Building Bazley's bound for ¹Ag, ³B₂u and ¹B₂u in Li₂H₂⁶⁺ (75° rhombus, R = 1.25 bohr)

Two electrons move in the continuum around fixed nuclei: H(1), Li(1), H(2) and Li(2) go round a rhombus of side R, whose angle at H(1) is 75°, where R = 1.25. In atomic units Ĥ = h₁ + h₂ + 1/r₁₂, with h = −∇²/2 − 1/r_H(1) − 3/r_Li(1) − 1/r_H(2) − 3/r_Li(2). Energies omit the nuclear repulsion, 4·3/1.25 + 9/1.522 + 1/1.983 ≈ 16.018. The point group is D2h, with H(1) at (0.99, 0, 0), Li(1) at (0, 0.76, 0), H(2) at (−0.99, 0, 0) and Li(2) at (0, −0.76, 0). In each of the sectors ¹Ag (totally symmetric), ³B₂u (transforming like y) and ¹B₂u, the levels are E₀ ≤ E₁ ≤ …, with each multiplet counted once. Which configurations carry the lower bound on E₀?

Bounds are rounded outwards (lower ones down, upper ones up). Gaps and percentages come from the printed numbers.

The states of h below −2.79 are counted by the eigenvalues above 1 of its Birman–Schwinger kernel. Expanding that in 1540 Sturmians, with a bound on the rest, shows that eigenvalue number 12 is at most 0.953, so there are only 11: 4×ag + 2×b₂u + b₃u + b₁u + b₁g + b₃g + b₂g. Gaussian orbitals |i⟩ approximate those, and 3×b₃u + 2×b₁u + 4×ag + 2×b₂u + b₁g + b₃g + b₂g more, marked °, allow for correlation. Bounds on their residuals prove h ≥ Σ eᵢ|i⟩⟨i| − 2.79(1 − P), where P projects on all 25. These are the main ones used below, with their radius about the centre of charge, their mean inverse distance from each kind of centre (which shows where they sit) and their e:

orbital | √⟨r²⟩ | ⟨1/r_H(1)⟩ | ⟨1/r_Li(1)⟩ | e
1ag | 0.844 | 0.87 | 1.75 | −8.480
1b₂u | 0.930 | 0.79 | 1.95 | −7.752
1b₃u | 1.18 | 1.15 | 0.86 | −5.071
2ag | 1.17 | 1.03 | 1.15 | −4.524
3ag | 1.7 | 0.68 | 0.76 | −3.711
2b₂u | 2.0 | 0.53 | 0.73 | −3.175
5ag° | 1.7 | 0.71 | 1.16 | −2.069
6ag° | 1.7 | 0.85 | 0.97 | −1.690
4b₂u° | 1.8 | 0.65 | 1.45 | −1.074
8ag° | 1.2 | 1.05 | 1.39 | 1.105

Without repulsion a configuration has its bare energy, the sum of its e. A state with an electron outside P is only known to lie above −8.480 − 2.79 = −11.270, a ceiling on every bound from these orbitals. Bazley's projection restores part of the repulsion: by Cauchy–Schwarz, 1/r₁₂ is at least the operator that is (Q r₁₂ Q)⁻¹ on a set Q of configurations and 0 elsewhere, so that replacement lowers every level. A bound is set either by an eigenvalue of the matrix inside Q or by something left outside. Q starts from the lowest configuration. Each later step adds the lowest one outside if that holds the bound down, and otherwise the one that gains most at that step. The first few give a certificate: with their bare energies D on a diagonal and a rounded matrix M ≥ Q r₁₂ Q, completing squares in D + M⁻¹ − x leaves as many negative ones as there are eigenvalues below x. That is done with the exact M⁻¹ and shown rounded, without terms under 0.0005, and rounding M and x can leave it a little below the table's row for the same configurations. The conclusions use each table's last row, and not these short certificates.

¹Ag has 8·9/2 (ag⊗ag) + 4·5/2 (b₂u⊗b₂u) + 4·5/2 (b₃u⊗b₃u) + 3·4/2 (b₁u⊗b₁u) + 2·3/2 (b₁g⊗b₁g) + 2·3/2 (b₃g⊗b₃g) + 2·3/2 (b₂g⊗b₂g) = 71 configurations. From above, 128 correlated Gaussians give −15.8843, which leaves 1.0757 to recover from bare (1ag)².

added to Q | its bare energy | bound set by | E₀ ≥ | recovered
(1ag)² | −8.480 − 8.480 = −16.960 | Q's matrix | −16.033 | 86.2%
(1b₂u)² | −7.752 − 7.752 = −15.504 | Q's matrix | −15.989 | 90.3%
1ag 3ag | −8.480 − 3.711 = −12.191 | Q's matrix | −15.967 | 92.3%
1ag 6ag° | −8.480 − 1.690 = −10.170 | Q's matrix | −15.952 | 93.7%
(1b₃u)² | −5.071 − 5.071 = −10.142 | Q's matrix | −15.949 | 94.0%
1b₂u 2b₂u | −7.752 − 3.175 = −10.927 | Q's matrix | −15.947 | 94.2%
1b₂u 4b₂u° | −7.752 − 1.074 = −8.826 | Q's matrix | −15.944 | 94.5%
all 71 |  | Q's matrix | −15.917 | 97.0%

For the first three, with x = −15.968:

rows of M | rows of M⁻¹, to four decimals | diagonal of D + M⁻¹ − x
1.079  −0.399  −0.232 | 1.0859  0.3601  0.1205 | 0.0939
−0.399  1.161  0.126 | 0.3601  0.9877  −0.0239 | 1.4517
−0.232  0.126  1.714 | 0.1205  −0.0239  0.6015 | 4.3785

The quadratic form is about 4.378(v₃ + 0.028v₁ − 0.005v₂)² + 1.452(v₂ + 0.249v₁)² + 0.0009v₁². Outside Q nothing is below 1ag 2ag at −13.004, so E₀ ≥ −15.968, against the table's −15.967.

³B₂u has 8·4 (ag⊗b₂u) + 4·2 (b₃u⊗b₁g) + 3·2 (b₁u⊗b₃g) = 46 configurations. From above, 128 correlated Gaussians give −15.5219, which leaves 0.7101 to recover from bare 1ag 1b₂u.

added to Q | its bare energy | bound set by | E₀ ≥ | recovered
1ag 1b₂u | −8.480 − 7.752 = −16.232 | Q's matrix | −15.576 | 92.4%
1b₂u 3ag | −7.752 − 3.711 = −11.463 | Q's matrix | −15.564 | 94.1%
1b₂u 2ag | −7.752 − 4.524 = −12.276 | Q's matrix | −15.553 | 95.6%
1b₂u 6ag° | −7.752 − 1.690 = −9.442 | Q's matrix | −15.547 | 96.5%
1b₂u 5ag° | −7.752 − 2.069 = −9.821 | Q's matrix | −15.544 | 96.9%
1ag 2b₂u | −8.480 − 3.175 = −11.655 | Q's matrix | −15.540 | 97.5%
1ag 4b₂u° | −8.480 − 1.074 = −9.554 | Q's matrix | −15.537 | 97.9%
all 46 |  | Q's matrix | −15.529 | 99.0%

For the first three, with x = −15.554:

rows of M | rows of M⁻¹, to four decimals | diagonal of D + M⁻¹ − x
1.525  −0.241  −0.204 | 0.6838  0.0947  0.0977 | 0.0058
−0.241  1.803  −0.061 | 0.0947  0.5685  0.0363 | 4.6595
−0.204  −0.061  1.487 | 0.0977  0.0363  0.6874 | 3.9654

The quadratic form is about 4.660(v₂ + 0.020v₁ + 0.008v₃)² + 3.965(v₃ + 0.024v₁)² + 0.0015v₁². Outside Q nothing is below 1ag 2b₂u at −11.655, so E₀ ≥ −15.554, against the table's −15.553.

¹B₂u has 8·4 (ag⊗b₂u) + 4·2 (b₃u⊗b₁g) + 3·2 (b₁u⊗b₃g) = 46 configurations. From above, 128 correlated Gaussians give −14.5011, which leaves 1.7309 to recover from bare 1ag 1b₂u.

added to Q | its bare energy | bound set by | E₀ ≥ | recovered
1ag 1b₂u | −8.480 − 7.752 = −16.232 | Q's matrix | −14.855 | 79.6%
1b₂u 2ag | −7.752 − 4.524 = −12.276 | Q's matrix | −14.808 | 82.3%
1ag 2b₂u | −8.480 − 3.175 = −11.655 | Q's matrix | −14.787 | 83.5%
1ag 4b₂u° | −8.480 − 1.074 = −9.554 | Q's matrix | −14.764 | 84.8%
1b₂u 5ag° | −7.752 − 2.069 = −9.821 | Q's matrix | −14.747 | 85.8%
1b₂u 8ag° | −7.752 + 1.105 = −6.647 | Q's matrix | −14.729 | 86.8%
1b₂u 6ag° | −7.752 − 1.690 = −9.442 | Q's matrix | −14.722 | 87.2%
all 46 |  | Q's matrix | −14.639 | 92.0%

For the first three, with x = −14.79:

rows of M | rows of M⁻¹, to four decimals | diagonal of D + M⁻¹ − x
0.727  −0.201  −0.158 | 1.4622  0.2270  0.1100 | 0.0202
−0.201  1.272  0.047 | 0.2270  0.8221  −0.0014 | 3.3361
−0.158  0.047  2.004 | 0.1100  −0.0014  0.5077 | 3.6427

The quadratic form is about 3.643(v₃ + 0.030v₁)² + 3.336(v₂ + 0.068v₁)² + 0.0014v₁². Outside Q nothing is below 1b₂u 3ag at −11.463, so E₀ ≥ −14.79, against the table's −14.787.

Taking out of the full Q every configuration with an orbital of one symmetry lowers the bounds by:

orbitals | ¹Ag | ³B₂u | ¹B₂u
ag | 1.043 (to bare (1ag)²) | 0.703 (to bare 1ag 1b₂u) | 1.593 (to bare 1ag 1b₂u)
b₂u | 0.050 | 0.703 (to bare 1ag 1b₂u) | 1.593 (to bare 1ag 1b₂u)
b₃u | 0.009 | 0.002 | 0.019
b₁u | 0.007 | 0.001 | 0.019
b₁g | 0.002 | 0.002 | 0.019
b₃g | 0.002 | 0.001 | 0.019
b₂g | under 0.001 | unused | unused

The full bounds took 19 s. In the vector that attains each (uncertified), the slack comes from the projected repulsion and from replacing h by e. Those two parts reach from the unrounded bound up to that vector's own true energy, and so need not add up to the gap to the Gaussians' upper bound. That gap is also given relative to the ionization energy (the ion's ground energy, from a separate trial function, less this level's upper bound: −8.479 + 15.884 = 7.405 for ¹Ag, −8.479 + 15.521 = 7.042 for ³B₂u, −8.479 + 14.501 = 6.022 for ¹B₂u).

sector | leading weights | true − projected repulsion | ⟨h₁ + h₂⟩ − bare | gap
¹Ag | (1ag)² 0.921, (1b₂u)² 0.076, 1ag 3ag 0.0015 | 0.9516 − 0.9175 = 0.0341 | 0.0036 | 0.0327 (0.44%)
³B₂u | 1ag 1b₂u 0.998, 1b₂u 2ag 0.00078, 1b₂u 3ag 0.00056 | 0.6989 − 0.6947 = 0.0042 | 0.0027 | 0.0071 (0.10%)
¹B₂u | 1ag 1b₂u 0.984, 1b₂u 2ag 0.0084, 1ag 2b₂u 0.0030 | 1.6691 − 1.5181 = 0.1510 | 0.0068 | 0.1379 (2.3%)